Inner projections for two electrons on a 3-sphere

Two electrons on the surface of a 3-sphere in ℝ⁴ have H = −½(∇₁² + ∇₂²) + V, with V = 2/r along the chord r, for unit radius. For a radius of 2 bohr the energy is E/4 hartree. E is the third level of symmetry ¹D°, whose states are functions of r times (x₁y₂ − x₂y₁)(z₁ − z₂) + (x₁z₂ − x₂z₁)(y₁ − y₂).

Bounds are rounded outwards (lower ones down, upper ones up). Gaps come from the printed numbers.

Write the state as f(r) times the free state with orbital momenta 1 and 2. On f, H = 11/2 + K + V, and means ⟨…⟩ have the weight r⁶(4 − r²)^(3/2) on [0, 2]. Here Krᵏ = ¼k(k + 10) rᵏ − k(k + 5) rᵏ⁻², so Kr = −6/r + (11/4)r, Kr² = −14 + 6r², Kr³ = −24r + (39/4)r³ and Kr⁴ = −36r² + 14r⁴. Its levels are 0, 6, 14, 24, 36, … ⟨Krᵏ⟩ = 0 and ⟨r⟩ = μ = (16384/3465)/π ≈ 1.505105 give ⟨r⁻¹⟩ = (11/24)μ, ⟨r²⟩ = 7/3, ⟨r³⟩ = (32/13)μ, ⟨r⁴⟩ = 6, ⟨r⁵⟩ = (256/39)μ, ⟨r⁶⟩ = 33/2, ⟨r⁷⟩ = (4096/221)μ, ⟨r⁸⟩ = 143/3 and ⟨r⁹⟩ = (229376/4199)μ.

Schwarz's inequality gives V ≥ |g⟩⟨g|/⟨g²/V⟩ for any g. Choosing g = (K − ε)f makes this weaker repulsion solvable: it lifts as many of K's levels above ε as the quadratic form G = ⟨fg⟩ + ⟨g²/V⟩ has negative directions. Try f = 1 − r² + (2/9)r⁴, with Kf = 14 − 14r² + (28/9)r⁴ and 1/V = r/2:
⟨f²⟩ = ⟨1 − 2r² + (13/9)r⁴ − (4/9)r⁶ + (4/81)r⁸⟩ = 1 − 14/3 + 26/3 − 22/3 + 572/243 = 5/243
⟨rf²⟩ = ⟨r − 2r³ + (13/9)r⁵ − (4/9)r⁷ + (4/81)r⁹⟩ = μ − (64/13)μ + (256/27)μ − (16384/1989)μ + (917504/340119)μ = (6359/340119)μ.
So G ≈ 0.014070(ε − 14)² − 0.020576(ε − 14), negative from 14.000 to 15.462. Hence E − 11/2 ≥ 15.462.

At ε = 15.709, one of three levels must be lifted:
f = 1 + 0.119r − 0.64r² − 0.629r³ + 0.441r⁴
g = −0.714/r − 6.749 + 13.553879r − 9.66224r² + 3.748211r³ − 0.753669r⁴
⟨fg⟩ ≈ −0.0522965
⟨g²/V⟩ ≈ 0.0522729.
G ≈ −0.0000236 < 0, so E − 11/2 ≥ 15.709. Bazley's projection on 3, 4, 8, 16 and 32 of K's eigenfunctions gives 15.568, 15.678, 15.7092, 15.710261 and 15.71028887.

Building f from the first n of 1, r, r², …, with Rayleigh–Ritz in the same, encloses E − 11/2. Gaps are relative to V's shift of this level, about 1.71.
n | lower | upper | gap | time
6 | 15.71028884 | 15.71028952 | 4.0×10⁻⁵% | 20 ms
8 | 15.71028948504 | 15.71028948510 | 3.5×10⁻⁹% | 30 ms
So 21.21028948504 ≤ E ≤ 21.21028948510.